C–H stretches of N-methylformamide with 2 quanta

In N-methylformamide (SMILES CNC=O), with the dihedral O–C–N–C near 0°, take 3 C–H bonds that share their C atom, namely those of the CH₃ group, and no other motion. With Δrᵢ a bond's extension and Morse parameters a = (1.91, 1.96, 1.96) Å⁻¹, let xᵢ = aᵢΔrᵢ ∈ ℝ, pᵢ = −i∂/∂xᵢ and yᵢ = 1 − exp(−xᵢ). Masses, angles and B3LYP/def2-SVP force constants, rounded, give in cm⁻¹

H = 66.1p₁² + 69.7(p₂² + p₃²) − 3.38(p₁p₂ + p₁p₃) − 3.42p₂p₃ + 37700y₁² + 34000(y₂² + y₃²) + 260(y₁y₂ + y₁y₃) + 630y₂y₃.

With eigenvalues E₀ ≤ E₁ ≤ … counted by multiplicity, enclose the cluster E₄ to E₉, in which the bonds share 2 quanta. All claims are about this model, not about experiment.

Bounds, including derived ones and the highest Ritz value, are rounded outwards (lower ones down, upper ones up), and the fraction paid for each cross term is rounded up. Percentages come from the printed numbers.

Uncoupled, the Morse levels are 3157.195(v + ½) − 66.1(v + ½)² for bond 1 and 3078.831(v + ½) − 69.7(v + ½)² for bonds 2, 3. In products of those states the cluster's diagonal energies are 10525.4 for |200⟩; 10572.9 for |110⟩, |101⟩; 10347.9 for |020⟩, |002⟩; 10488.6 for |011⟩. Moving one quantum gives elements such as ⟨200|H|110⟩ = −42.4, ⟨110|H|101⟩ = −21.9, ⟨110|H|020⟩ = −42.2, ⟨110|H|011⟩ = −31.0 and ⟨020|H|011⟩ = −29.9; for harmonic bonds 1 and 2 with a single quantum it would be −1.69·22.97 + 130/22.97 = −33.2, where 22.97 is the geometric mean of √(37700/66.1) and √(34000/69.7). The eigenvalues of this block are the usual local-mode estimate, and are not bounds.

To count levels, pay for each cross term out of its two squares (2|ab| ≤ a² + b²). That leaves 0.95 of the pᵢ² terms and (0.992, 0.986, 0.986) of the yᵢ² terms, so H is at least a sum of Morse oscillators with levels 3064.919(v + ½) − 62.795(v + ½)² for bond 1 and 2979.793(v + ½) − 66.215(v + ½)² for bonds 2, 3. It gives E₄ ≥ 10025.7, which is 293 too low. But it has just 10 states with at most 2 quanta, and the lowest of the others, |003⟩, proves E₁₀ ≥ 12608.2.

That is 1997 above the highest Ritz value in those 10 products, 10611.40, so Temple's inequality, with that Ritz vector's variance, gives E₉ ≥ 10605.94. For the other levels it would divide by spacings inside the cluster. Lehmann's method needs only the outer gap: if (H − λ)(H − 12608.2) is negative on a j-dimensional space, then E_(10−j) > λ. The table gives the distance between Lehmann's and Ritz's bounds before rounding, for three levels and for the widest in the cluster, which is also given relative to the cluster's spread of 291.

quanta in the basis | functions | E₀ | E₄ | E₉ | widest | widest/spread | time
≤ 2 | 10 | 0.072 | 8.6 | 5.4 | 9.2 | 3.2% | 50 ms
≤ 4 | 35 | 0.00064 | 1.3 | 0.65 | 1.3 | 0.45% | 80 ms
≤ 6 | 84 | 1.2×10⁻⁵ | 0.018 | 0.012 | 0.018 | 0.0062% | 200 ms
≤ 8 | 165 | 6.4×10⁻⁷ | 0.00054 | 0.00032 | 0.00056 | 0.00019% | 600 ms

The best enclosures are 4605.56315 ≤ E₀ ≤ 4605.56317 and the following. The last column is the Ritz state's weight on products with all quanta in one bond, uncertified.

level | enclosure | block's eigenvalue | which is | weight
E₄ | [10318.4655, 10318.4661] | 10321.68 | too high | 0.85
E₅ | [10339.1540, 10339.1546] | 10341.81 | too high | 0.97
E₆ | [10469.2725, 10469.2731] | 10472.14 | too high | 0.48
E₇ | [10504.5327, 10504.5332] | 10506.86 | too high | 0.37
E₈ | [10599.9461, 10599.9465] | 10601.89 | too high | 0.03
E₉ | [10609.5158, 10609.5163] | 10611.18 | too high | 0.31

The same calculation encloses the lower clusters. The lowest 3 levels of a cluster span [139.41, 139.42] with 1 quantum and [150.80, 150.81] with 2. So for these C–H bonds the span provably grows from 1 to 2 quanta.

Gaps and ratios use the printed bounds unless stated. Intermediate decimals and uncertified values are each rounded from full precision.